CH₂⁶⁺ as a symmetric line: a lower bound from the local energy of a Jastrow function, built term by term from a shortlist

Two electrons move around these fixed nuclei, with positions (x, y, z) in bohr:
  1: charge 6 at (0, 0, 0)
  2: charge 1 at (0, 0, 0.5)
  3: charge 1 at (0, 0, −0.5)
E is the ground-state energy. In atomic units, without the constant repulsion between the nuclei, H = −∇²/2 + V, where ∇ acts on the coordinates of both electrons, u is the distance between them, and V is 1/u plus the sum over electrons and nuclei of −(charge)/(distance). Write Δ for ∇².
A variational calculation with many Gaussians gives −40.336, a little above E (computed). The task is to prove a lower bound without a basis set.

Terms that are alike share a coefficient, and are written as sums:
  Σ is over all the nuclei
  Σ_A is over nucleus 1
  Σ_B is over nuclei 2 and 3
  Σ_K is over the pairs (1, 2) and (1, 3), 0.50 apart
  Σ_L is over the pair (2, 3), 1.0 apart
Inside a sum, a is an electron's distance from the first nucleus and b from the second. So |∇a| = 1 and Δa = 2/a, and c = ∇a·∇b is the cosine of the angle between the directions to the two nuclei. Also r² = x² + y² + z². A term for one electron stands for its sum over both.
Terms for both electrons depend on u and, inside a sum, on the electrons' distances a₁ and a₂ from the nucleus, on Hylleraas's coordinates s = a₁ + a₂ and t = a₁ − a₂, and on the scalar product h of their positions measured from it. In those terms p = a₁a₂, and c is instead h/p, the cosine of the angle between the electrons. Then
  |∇s|² = 2, |∇t|² = 2, |∇u|² = 2, |∇h|² = (s² + t²)/2, ∇s·∇t = 0, ∇s·∇u = s(1 − c)/u, ∇s·∇h = sc, ∇t·∇u = t(1 + c)/u, ∇t·∇h = −tc, ∇u·∇h = −u, Δs = 2s/p, Δt = −2t/p, Δu = 4/u, Δh = 0.

The local energy of φ = exp(−S) is
  W = Hφ/φ = V + ΔS/2 − |∇S|²/2.
For any state ψ, integration by parts gives ⟨ψ|H − W|ψ⟩ = ∫|∇ψ − ψ∇φ/φ|²/2 ≥ 0, so E ≥ inf W (Barta's inequality). Here S must be finite inside the region. It may have cusps, but no kink across a surface, which would add a delta function to W. W is concave in the coefficients of S, so optimizing them is a convex problem with one constraint for each configuration, and only a few constraints are active. Adding a multiple of f to S changes W at the rate Δf/2 − ∇S·∇f. It can raise the best bound by at most its coefficient times the sum of these rates, weighted by the active constraints' Lagrange multipliers. Limits are for ε → 0⁺. Where W diverges, the constraint is that its leading coefficient is not negative, and the rates are those of that coefficient. The rates use the printed coefficients. Multipliers and optimized values are only computed. The multipliers add up to 1, apart from those where W diverges, and negligible ones are left out. “Proved” means that W ≥ the bound was verified for all configurations by interval arithmetic on boxes, with 1/r as a coordinate far away, and with each pole bounded through its coefficient. In six dimensions that is costly, so only the last S is proved. To keep it affordable, the optimization holds the coefficient of each pole at a nucleus above 0.072, and that of 1/u above 0.15. The proved bound is rounded down, and the gaps and the final percentage come from the printed energies.

Start with S = α Σ_A(a) + β Σ_B(a), a product of orbitals on all the nuclei. W's poles at the nuclei must not be negative, so α ≥ 6 and β ≥ 1. But far away all the ∇a are parallel, so |∇S|² tends to at least 128, and the best bound is only −64. S needs each cusp only near its own nucleus.

The first new term comes from a scan of logarithms and reciprocals of sums over the nuclei, with constants sized from the charges and the variational calculation. Every candidate in turn is added, with all the coefficients roughly optimized, and one is picked by how much of the gap to the computed E it closes, with a penalty for its length. The other candidates shown are sampled afterwards, favouring those that gain, but leaving out any that beat it or nearly tie.

Round 1. About 70 candidates are tried for a term γf, including these:
  f = ln(0.7 Σ_A(exp(−12a)) + Σ_B(exp(−12a))).
  f = ln(2 Σ_A(exp(−5a)) + Σ_B(exp(−5a))).
  f = ln(5 Σ_A(exp(−3a)) + Σ_B(exp(−3a))).
  f = ln(1.5 Σ_A(exp(−5a)) + Σ_B(exp(−5a))).
  f = ln(Σ(1/(0.2 + a²))), for which, with m for the sum, ∇m = Σ((−2a/(0.2 + a²)²)∇a), Δm = Σ(8a²/(0.2 + a²)³ − 6/(0.2 + a²)²) and Δf = Δm/m − |∇m|²/m².
With all the coefficients optimized again:
  f | best γ | bound
  ln(0.7 Σ_A(exp(−12a)) + Σ_B(exp(−12a))) | −0.073 | −45.0
  ln(2 Σ_A(exp(−5a)) + Σ_B(exp(−5a))) | −0.25 | −42.6
  ln(5 Σ_A(exp(−3a)) + Σ_B(exp(−3a))) | −0.84 | −42.3
  ln(1.5 Σ_A(exp(−5a)) + Σ_B(exp(−5a))) | −0.25 | −42.7
  ln(Σ(1/(0.2 + a²))) | no gain (meaning under about 1% of what is left to gain)
Keep ln(5 Σ_A(exp(−3a)) + Σ_B(exp(−3a))), so that S = α Σ_A(a) + β Σ_B(a) + γ ln(5 Σ_A(exp(−3a)) + Σ_B(exp(−3a))).
Refined further, the optimum has γ ≈ −0.846, β ≈ −0.0995 and α ≈ 3.74, and before rounding gives inf W ≈ −42.31 (computed), which leaves a gap of 2.0 to the computed E.
At the optimum, the active constraints are:
  (1) electron 1 at (0.2, 0, −0.15), 0.25 from nucleus 1; electron 2 at (−0.2, 0, 0.15), 0.25 from nucleus 1; u ≈ 0.50: multiplier 1
  (2) electron 1 at (ε, 0, 0), on nucleus 1; electron 2 at (2.6, 0, −0.1), 2.6 from nuclei 1 and 3; u ≈ 2.6: εW → α − 2.75γ − 6 (to three digits), multiplier 3.8
  (3) electron 1 at (ε, 0, 0.5), on nucleus 2; electron 2 at (0.05, 0, −0.2), 0.21 from nucleus 1; u ≈ 0.70: εW → β − 1.39γ − 1 (to three digits), multiplier 0.13

Later terms often gain nothing until others are there, so a larger search, which is not shown, first makes a shortlist. From about 270 simple terms, sized in the same way, it adds many to S, picking each to reduce the mean square of W's shortfall below a goal near the computed E. It then drops the least useful of them until eight are left, and repeats the adding and dropping twice more.
The later rounds go back to the S of round 1, and only decide in what order to add these terms, and when to stop. Each optimizes roughly with every unused one, then fully with the three that look best, and keeps the best of those. Their pairs are tried too, and the best pair is kept instead if it does clearly better and none of the three gains much alone. Only then are the pairs shown, without near-ties. A few other terms are drawn at random for comparison. They are never kept, and are left out if they nearly tie with the best of the three, or beat it.

Round 2. The shortlist has eight candidates for a term δf, and these look best:
  f = Σ_K(1/(0.01 + ab)), Δf = Σ_K(−2a/(b(0.01 + ab)²) − 2b/(a(0.01 + ab)²) − 2c/(0.01 + ab)² + 2a²/(0.01 + ab)³ + 2b²/(0.01 + ab)³ + 4abc/(0.01 + ab)³).
  f = Σ_A(u/(1 + s)), Δf = Σ_A(4/(u(1 + s)) − 2s(1 − c)/(u(1 + s)²) − 2su/(p(1 + s)²) + 4u/(1 + s)³).
  f = Σ(u²/(0.2 + s)²), Δf = Σ(12/(0.2 + s)² − 8s(1 − c)/(0.2 + s)³ − 4su²/(p(0.2 + s)³) + 12u²/(0.2 + s)⁴).
Others, for comparison:
  f = Σ_L(1/(0.03 + ab)), Δf = Σ_L(−2a/(b(0.03 + ab)²) − 2b/(a(0.03 + ab)²) − 2c/(0.03 + ab)² + 2a²/(0.03 + ab)³ + 2b²/(0.03 + ab)³ + 4abc/(0.03 + ab)³).
  f = Σ_A(ln(0.5 + a)), Δf = Σ_A(2/(a(0.5 + a)) − 1/(0.5 + a)²).
  f = ln(2 Σ_A(exp(−12a)) + Σ_B(exp(−12a))).
With all the coefficients optimized again:
  f | rates at (1), (2), (3) | weighted sum | best δ | bound
  Σ_K(1/(0.01 + ab)) | 670, −10000, −5000 | −38000 | −0.000014 | −42.06
  Σ_A(u/(1 + s)) | −4.9, −0.20, 0 | −5.7 | −0.15 | −41.68
  Σ(u²/(0.2 + s)²) | −19, −0.62, −1.3 | −22 | −0.030 | −41.80
  Σ_L(1/(0.03 + ab)) | 16, 0, −1100 | −130 | no gain
  Σ_A(ln(0.5 + a)) | −6.8, 2.0, 0 | 0.8 | 0.094 | −42.27
  ln(2 Σ_A(exp(−12a)) + Σ_B(exp(−12a))) | 59, −12, −12 | 12 | 0.012 | −42.25
Keep Σ_A(u/(1 + s)), so that S = α Σ_A(a) + β Σ_B(a) + γ ln(5 Σ_A(exp(−3a)) + Σ_B(exp(−3a))) + δ Σ_A(u/(1 + s)).
Refined further, the optimum has δ ≈ −0.151, γ ≈ −0.87, β ≈ −0.133 and α ≈ 3.68, and before rounding gives inf W ≈ −41.68 (computed), which leaves a gap of 1.3.
At the optimum, the active constraints are:
  (1) electron 1 at (0.082, 0, 0.072), 0.11 from nucleus 1; electron 2 at (0.596, 0, 0.2), 0.63 from nucleus 1; u ≈ 0.53: multiplier 0.68
  (2) electron 1 at (−0.07, 0, 0.21), 0.22 from nucleus 1; electron 2 at (0.07, 0, −0.21), 0.22 from nucleus 1; u ≈ 0.44: multiplier 0.32
  (3) electron 1 at (ε, 0, 0), on nucleus 1; electron 2 at (1/ε, 0, 0.1/ε), far away: εW → α − 2.75γ − 6 (to three digits), multiplier 1.4
  (4) electron 1 at (ε, 0, 0.5), on nucleus 2; electron 2 at (0.05, 0, −0.2), 0.21 from nucleus 1; u ≈ 0.70: εW → β − 1.39γ − 1 (to three digits), multiplier 0.13

Round 3. The shortlist has seven candidates for a term ηf, and these look best:
  f = ln(1.5 Σ_A(exp(−5a)) + Σ_B(exp(−5a))).
  f = Σ_A(t²/(0.3 + u)), Δf = Σ_A(4/(0.3 + u) − 4t²/(p(0.3 + u)) − 4t²(2 + c)/(u(0.3 + u)²) + 4t²/(0.3 + u)³).
  f = Σ(u²/(0.2 + s)²).
Others, for comparison:
  f = ln(0.5 Σ_A(exp(−6a)) + Σ_B(exp(−6a))).
  f = ln(10 Σ_A(exp(−12a)) + Σ_B(exp(−12a))).
With all the coefficients optimized again:
  f | rates at (1), (2), (3), (4) | weighted sum | best η | bound
  ln(1.5 Σ_A(exp(−5a)) + Σ_B(exp(−5a))) | 9.9, 3.9, −4.5, −4.4 | 1.1 | 0.18 | −41.61
  Σ_A(t²/(0.3 + u)) | −10, 2.7, −2.0, 0 | −8.7 | −0.090 | −41.43
  Σ(u²/(0.2 + s)²) | 14, −19, 0, −1.3 | 3.3 | 0.060 | −41.53
  ln(0.5 Σ_A(exp(−6a)) + Σ_B(exp(−6a))) | 15.7, −10.5, −5.00, −5.84 | −0.44 | no gain
  ln(10 Σ_A(exp(−12a)) + Σ_B(exp(−12a))) | 16, 36, −12, −12 | 4.0 | no gain
Keep Σ_A(t²/(0.3 + u)), so that S = α Σ_A(a) + β Σ_B(a) + γ ln(5 Σ_A(exp(−3a)) + Σ_B(exp(−3a))) + δ Σ_A(u/(1 + s)) + η Σ_A(t²/(0.3 + u)).
Refined further, the optimum has η ≈ −0.0879, δ ≈ −0.263, γ ≈ −0.856, β ≈ −0.114 and α ≈ 3.71, and before rounding gives inf W ≈ −41.43 (computed), which leaves a gap of 1.1.
At the optimum, the active constraints are:
  (1) electron 1 at (0.08, 0, 0.14), 0.16 from nucleus 1; electron 2 at (0.49, 0, 0.09), 0.50 from nucleus 1; u ≈ 0.41: multiplier 0.53
  (2) electron 1 at (0.16, 0, −0.19), 0.25 from nucleus 1; electron 2 at (0.16, 0, 0.19), 0.25 from nucleus 1; u ≈ 0.38: multiplier 0.47
  (3) electron 1 at (ε, 0, 0.5), on nucleus 2; electron 2 at (0.19, 0, −0.21), 0.28 from nucleus 1; u ≈ 0.73: εW → β − 1.39γ − 1 (to three digits), multiplier 0.038
  (4) electron 1 at (ε², 0, 0), on nucleus 1; electron 2 at (−0.3ε, 0, 0.9ε), on nucleus 1; u → 0: ε²W → α − 2.75γ − 6 (to three digits), multiplier 3.5

Round 4. The shortlist has six candidates for a term ζf, and these look best:
  f = Σ_A(t²u/(0.3 + s)³), Δf = Σ_A(4t²(2 + c)/(u(0.3 + s)³) + 4u/(0.3 + s)³ − 4t²u/(p(0.3 + s)³) + 6st²(c − 1)/(u(0.3 + s)⁴) − 6st²u/(p(0.3 + s)⁴) + 24t²u/(0.3 + s)⁵).
  f = Σ_K(1/(0.01 + ab)).
  f = Σ_A(1/((0.2 + a₁²)(0.2 + a₂²))).
Others, for comparison:
  f = Σ(t⁴/(0.3 + s)⁴), Δf = Σ(24t²/(0.3 + s)⁴ − 8t⁴/(p(0.3 + s)⁴) − 8st⁴/(p(0.3 + s)⁵) + 40t⁴/(0.3 + s)⁶).
  f = Σ_B(u²/(1 + s)²), Δf = Σ_B(12/(1 + s)² − 8s(1 − c)/(1 + s)³ − 4su²/(p(1 + s)³) + 12u²/(1 + s)⁴).
One term drawn for comparison is left out, because its weighted sum of rates is unreliable.
With all the coefficients optimized again:
  f | rates at (1), (2), (3), (4) | weighted sum | best ζ | bound
  Σ_A(t²u/(0.3 + s)³) | 2.0, 1.5, 0, 0 | 1.8 | 0.10 | −41.28
  Σ_K(1/(0.01 + ab)) | 630, 550, −5000, −10000 | −35000 | −0.000020 | −40.98
  Σ_A(1/((0.2 + a₁²)(0.2 + a₂²))) | 84, 85, 0, 0 | 84 | 0.0032 | −41.26
  Σ(t⁴/(0.3 + s)⁴) | 1.5, 0.078, −2.4, 0 | 0.74 | 0.076 | −41.40
  Σ_B(u²/(1 + s)²) | 1.4, −0.16, −0.21, 0 | 0.66 | 0.17 | −41.34
Keep Σ_K(1/(0.01 + ab)), so that S = α Σ_A(a) + β Σ_B(a) + γ ln(5 Σ_A(exp(−3a)) + Σ_B(exp(−3a))) + δ Σ_A(u/(1 + s)) + η Σ_A(t²/(0.3 + u)) + ζ Σ_K(1/(0.01 + ab)).
Refined further, the optimum has ζ ≈ −0.0000193, η ≈ −0.151, δ ≈ −0.252, γ ≈ −0.735, β ≈ −0.0173 and α ≈ 3.86, and before rounding gives inf W ≈ −40.98 (computed), which leaves a gap of 0.64.
At the optimum, the active constraints are:
  (1) electron 1 at (0.038, 0.112, −0.025), 0.12 from nucleus 1; electron 2 at (0.267, 0, 0.135), 0.30 from nucleus 1; u ≈ 0.30: multiplier 0.96
  (2) electron 1 at (0.001, 0, 0.547), 0.047 from nucleus 2; electron 2 at (0.155, 0, 0.043), 0.16 from nucleus 1; u ≈ 0.53: multiplier 0.04
  (3) electron 1 at (ε², 0, 0), on nucleus 1; electron 2 at (0.9ε, 0, 0.4ε), on nucleus 1; u → 0: ε²W → α − 2.75γ − 10000ζ − 6 (to three digits), multiplier 0.13

Round 5. The shortlist has five candidates for a term κf, and these look best:
  f = ln(1.5 Σ_A(exp(−5a)) + Σ_B(exp(−5a))).
  f = Σ(u²/(0.2 + s)²).
  f = Σ_A(t²u/(0.3 + s)³).
Others, for comparison:
  f = Σ_K(1/(a² + b²)), Δf = Σ_K(−12/(a² + b²)² + 8a²/(a² + b²)³ + 8b²/(a² + b²)³ + 16abc/(a² + b²)³).
  f = Σ_K(ln(0.03 + (a − b)²)), Δf = Σ_K(4(a − b)/(a(0.03 + (a − b)²)) − 4(a − b)/(b(0.03 + (a − b)²)) + 4(1 − c)/(0.03 + (a − b)²) + 8(a − b)²(c − 1)/(0.03 + (a − b)²)²).
  f = Σ(u²/(0.3 + s)²), Δf = Σ(12/(0.3 + s)² − 8s(1 − c)/(0.3 + s)³ − 4su²/(p(0.3 + s)³) + 12u²/(0.3 + s)⁴).
With all the coefficients optimized again:
  f | rates at (1), (2), (3) | weighted sum | best κ | bound
  ln(1.5 Σ_A(exp(−5a)) + Σ_B(exp(−5a))) | 4.6, −64, −4.5 | 1.3 | 0.064 | −40.91
  Σ(u²/(0.2 + s)²) | 6.4, −26, 0 | 5.1 | 0.030 | −40.85
  Σ_A(t²u/(0.3 + s)³) | 1.2, 1.2, 0 | 1.2 | 0.10 | −40.86
  Σ_K(1/(a² + b²)) | 90, 120, 0 | 91 | 0.00060 | −40.93
  Σ_K(ln(0.03 + (a − b)²)) | −5.9, −83, −7.1 | −9.9 | no gain
  Σ(u²/(0.3 + s)²) | 4.9, −18, 0 | 4.0 | 0.033 | −40.87
Keep Σ(u²/(0.2 + s)²), so that S = α Σ_A(a) + β Σ_B(a) + γ ln(5 Σ_A(exp(−3a)) + Σ_B(exp(−3a))) + δ Σ_A(u/(1 + s)) + η Σ_A(t²/(0.3 + u)) + ζ Σ_K(1/(0.01 + ab)) + κ Σ(u²/(0.2 + s)²).
Refined further, the optimum has κ ≈ 0.0294, ζ ≈ −0.0000176, η ≈ −0.166, δ ≈ −0.383, γ ≈ −0.772, β ≈ −0.0231 and α ≈ 3.77, and before rounding gives inf W ≈ −40.85 (computed), which leaves a gap of 0.51.
At the optimum, the active constraints are:
  (1) electron 1 at (−0.2, 0.01, 0.09), 0.22 from nucleus 1; electron 2 at (0.2, 0, 0.09), 0.22 from nucleus 1; u ≈ 0.40: multiplier 0.645
  (2) electron 1 at (0.07, 0, 0), 0.070 from nucleus 1; electron 2 at (0.24, 0, 0.01), 0.24 from nucleus 1; u ≈ 0.17: multiplier 0.28
  (3) electron 1 at (0, 0, 0.55), 0.050 from nucleus 2; electron 2 at (0.17, 0, 0.06), 0.18 from nucleus 1; u ≈ 0.52: multiplier 0.05
  (4) electron 1 at (0.27, 0, 0), 0.27 from nucleus 1; electron 2 at (−1/ε, 0, 0), far away: multiplier 0.02
  (5) electron 1 at (0.07, 0.12, −0.02), 0.14 from nucleus 1; electron 2 at (0.3, 0, 0.1), 0.32 from nucleus 1; u ≈ 0.29: multiplier 0.005
  (6) electron 1 at (ε², 0, 0), on nucleus 1; electron 2 at (0.6ε, 0, 0.8ε), on nucleus 1; u → 0: ε²W → α − 2.75γ − 10000ζ − 6 (to three digits), multiplier 0.12

Round 6. The shortlist has four candidates for a term νf, and those that look best include these:
  f = Σ_A(t²u/(0.3 + s)³).
  f = Σ_L(ln(a² + b²)), Δf = Σ_L(12/(a² + b²) − 4a²/(a² + b²)² − 4b²/(a² + b²)² − 8abc/(a² + b²)²).
Others, for comparison:
  f = Σ_A(t²/(0.5 + u)), Δf = Σ_A(4/(0.5 + u) − 4t²/(p(0.5 + u)) − 4t²(2 + c)/(u(0.5 + u)²) + 4t²/(0.5 + u)³).
  f = Σ_L(1/(0.01 + ab)), Δf = Σ_L(−2a/(b(0.01 + ab)²) − 2b/(a(0.01 + ab)²) − 2c/(0.01 + ab)² + 2a²/(0.01 + ab)³ + 2b²/(0.01 + ab)³ + 4abc/(0.01 + ab)³).
  f = Σ_B(t²/(0.2 + s + u)), Δf = Σ_B(4/(0.2 + s + u) − 4t²/(p(0.2 + s + u)) − 4t²(2 + c)/(u(0.2 + s + u)²) − 2st²/(p(0.2 + s + u)²) + 4st²(1 − c)/(u(0.2 + s + u)³) + 8t²/(0.2 + s + u)³).
One more from the shortlist is left out, because its weighted sum of rates is unreliable.
With all the coefficients optimized again:
  f | rates at (1), (2), (3), (4), (5), (6) | weighted sum | best ν | bound
  Σ_A(t²u/(0.3 + s)³) | 2.0, 3.7, 1.4, 0, 1.6, 0 | 2.4 | 0.072 | −40.71
  Σ_L(ln(a² + b²)) | 1.1, 8.0, −6.1, −2.8, 1.1, 0 | 2.6 | 0.025 | −40.82
  Σ_A(t²/(0.5 + u)) | 2.2, −3.9, −0.79, 5.9, 0.46, 0 | 0.41 | 0.35 | −40.78
  Σ_L(1/(0.01 + ab)) | 27, 19, 960, 26, 33, 0 | 71 | no gain
  Σ_B(t²/(0.2 + s + u)) | 2.4, 2.5, −7.9, 0.52, 1.7, 0 | 1.9 | 0.010 | −40.84
Keep Σ_A(t²u/(0.3 + s)³), so that S = α Σ_A(a) + β Σ_B(a) + γ ln(5 Σ_A(exp(−3a)) + Σ_B(exp(−3a))) + δ Σ_A(u/(1 + s)) + η Σ_A(t²/(0.3 + u)) + ζ Σ_K(1/(0.01 + ab)) + κ Σ(u²/(0.2 + s)²) + ν Σ_A(t²u/(0.3 + s)³).
Refined further, the optimum has ν ≈ 0.073, κ ≈ 0.0387, ζ ≈ −0.0000207, η ≈ −0.153, δ ≈ −0.423, γ ≈ −0.795, β ≈ −0.0433 and α ≈ 3.72, and before rounding gives inf W ≈ −40.71 (computed), which leaves a gap of 0.37.

Round 7. The shortlist has three candidates for a term τf:
  f = Σ_L(ln(a² + b²)).
  f = ln(1.5 Σ_A(exp(−5a)) + Σ_B(exp(−5a))).
  f = Σ_A(1/((0.2 + a₁²)(0.2 + a₂²))).
Others, for comparison:
  f = Σ(t²/((0.3 + s)²(0.3 + u))).
  f = ln(Σ(exp(−8a))), for which, with m for the sum, ∇m = Σ((−8 exp(−8a))∇a), Δm = Σ((64 − 16/a) exp(−8a)) and Δf = Δm/m − |∇m|²/m².
  f = Σ_A(u³/(0.3 + s)³), Δf = Σ_A(24u/(0.3 + s)³ − 18su(1 − c)/(0.3 + s)⁴ − 6su³/(p(0.3 + s)⁴) + 24u³/(0.3 + s)⁵).
With all the coefficients optimized again:
  f | best τ | bound
  Σ_L(ln(a² + b²)) | 0.019 | −40.70
  ln(1.5 Σ_A(exp(−5a)) + Σ_B(exp(−5a))) | 0.053 | −40.66
  Σ_A(1/((0.2 + a₁²)(0.2 + a₂²))) | 0.00059 | −40.70
  Σ(t²/((0.3 + s)²(0.3 + u))) | no gain
  ln(Σ(exp(−8a))) | 0.011 | −40.68
  Σ_A(u³/(0.3 + s)³) | 0.0099 | −40.71
Keep ln(1.5 Σ_A(exp(−5a)) + Σ_B(exp(−5a))), so that S = α Σ_A(a) + β Σ_B(a) + γ ln(5 Σ_A(exp(−3a)) + Σ_B(exp(−3a))) + δ Σ_A(u/(1 + s)) + η Σ_A(t²/(0.3 + u)) + ζ Σ_K(1/(0.01 + ab)) + κ Σ(u²/(0.2 + s)²) + ν Σ_A(t²u/(0.3 + s)³) + τ ln(1.5 Σ_A(exp(−5a)) + Σ_B(exp(−5a))).
Refined further, the optimum has τ ≈ 0.0532, ν ≈ 0.0755, κ ≈ 0.0358, ζ ≈ −0.0000232, η ≈ −0.163, δ ≈ −0.416, γ ≈ −0.967, β ≈ −0.0509 and α ≈ 3.48, and before rounding gives inf W ≈ −40.66 (computed), which leaves a gap of 0.32.

Round 8. The shortlist has two candidates for a term ξf:
  f = Σ_L(ln(a² + b²)).
  f = Σ_A(1/((0.2 + a₁²)(0.2 + a₂²))).
Others, for comparison:
  f = Σ_B(t²/((0.3 + s)²(0.3 + u))).
  f = Σ_L(ln(a + b)), Δf = Σ_L(2/(a(a + b)) + 2/(b(a + b)) − 2(1 + c)/(a + b)²).
With all the coefficients optimized again:
  f | best ξ | bound
  Σ_L(ln(a² + b²)) | 0.0092 | −40.661
  Σ_A(1/((0.2 + a₁²)(0.2 + a₂²))) | 0.00075 | −40.656
  Σ_B(t²/((0.3 + s)²(0.3 + u))) | no gain
  Σ_L(ln(a + b)) | no gain
One pair, as ξf + θg:
  f | g | best ξ, θ | bound
  Σ_A(1/((0.2 + a₁²)(0.2 + a₂²))) | Σ_L(ln(a² + b²)) | 0.0020, 0.037 | −40.62
Keep Σ_A(1/((0.2 + a₁²)(0.2 + a₂²))) and Σ_L(ln(a² + b²)), so that S = α Σ_A(a) + β Σ_B(a) + γ ln(5 Σ_A(exp(−3a)) + Σ_B(exp(−3a))) + δ Σ_A(u/(1 + s)) + η Σ_A(t²/(0.3 + u)) + ζ Σ_K(1/(0.01 + ab)) + κ Σ(u²/(0.2 + s)²) + ν Σ_A(t²u/(0.3 + s)³) + τ ln(1.5 Σ_A(exp(−5a)) + Σ_B(exp(−5a))) + ξ Σ_A(1/((0.2 + a₁²)(0.2 + a₂²))) + θ Σ_L(ln(a² + b²)).
Refined further, the optimum has θ ≈ 0.0369, ξ ≈ 0.00198, τ ≈ 0.0491, ν ≈ 0.0874, κ ≈ 0.0341, ζ ≈ −0.0000144, η ≈ −0.159, δ ≈ −0.415, γ ≈ −0.978, β ≈ −0.0764 and α ≈ 3.46, and before rounding gives inf W ≈ −40.621 (computed), which leaves a gap of 0.29.

With the coefficients rounded one at a time, optimizing the rest again, and with room left for the interval arithmetic,
  S = 3.476 Σ_A(a) − 0.073 Σ_B(a) − 0.97 ln(5 Σ_A(exp(−3a)) + Σ_B(exp(−3a))) − 0.4 Σ_A(u/(1 + s)) − 0.16 Σ_A(t²/(0.3 + u)) − 0.00002 Σ_K(1/(0.01 + ab)) + 0.03 Σ(u²/(0.2 + s)²) + 0.09 Σ_A(t²u/(0.3 + s)³) + 0.05 ln(1.5 Σ_A(exp(−5a)) + Σ_B(exp(−5a))) + 0.002 Σ_A(1/((0.2 + a₁²)(0.2 + a₂²))) + 0.04 Σ_L(ln(a² + b²))
is proved to give E ≥ −40.65. Without the electrons' repulsion the energy would be −43.96 (computed), so the bound recovers about 91% of what the repulsion adds.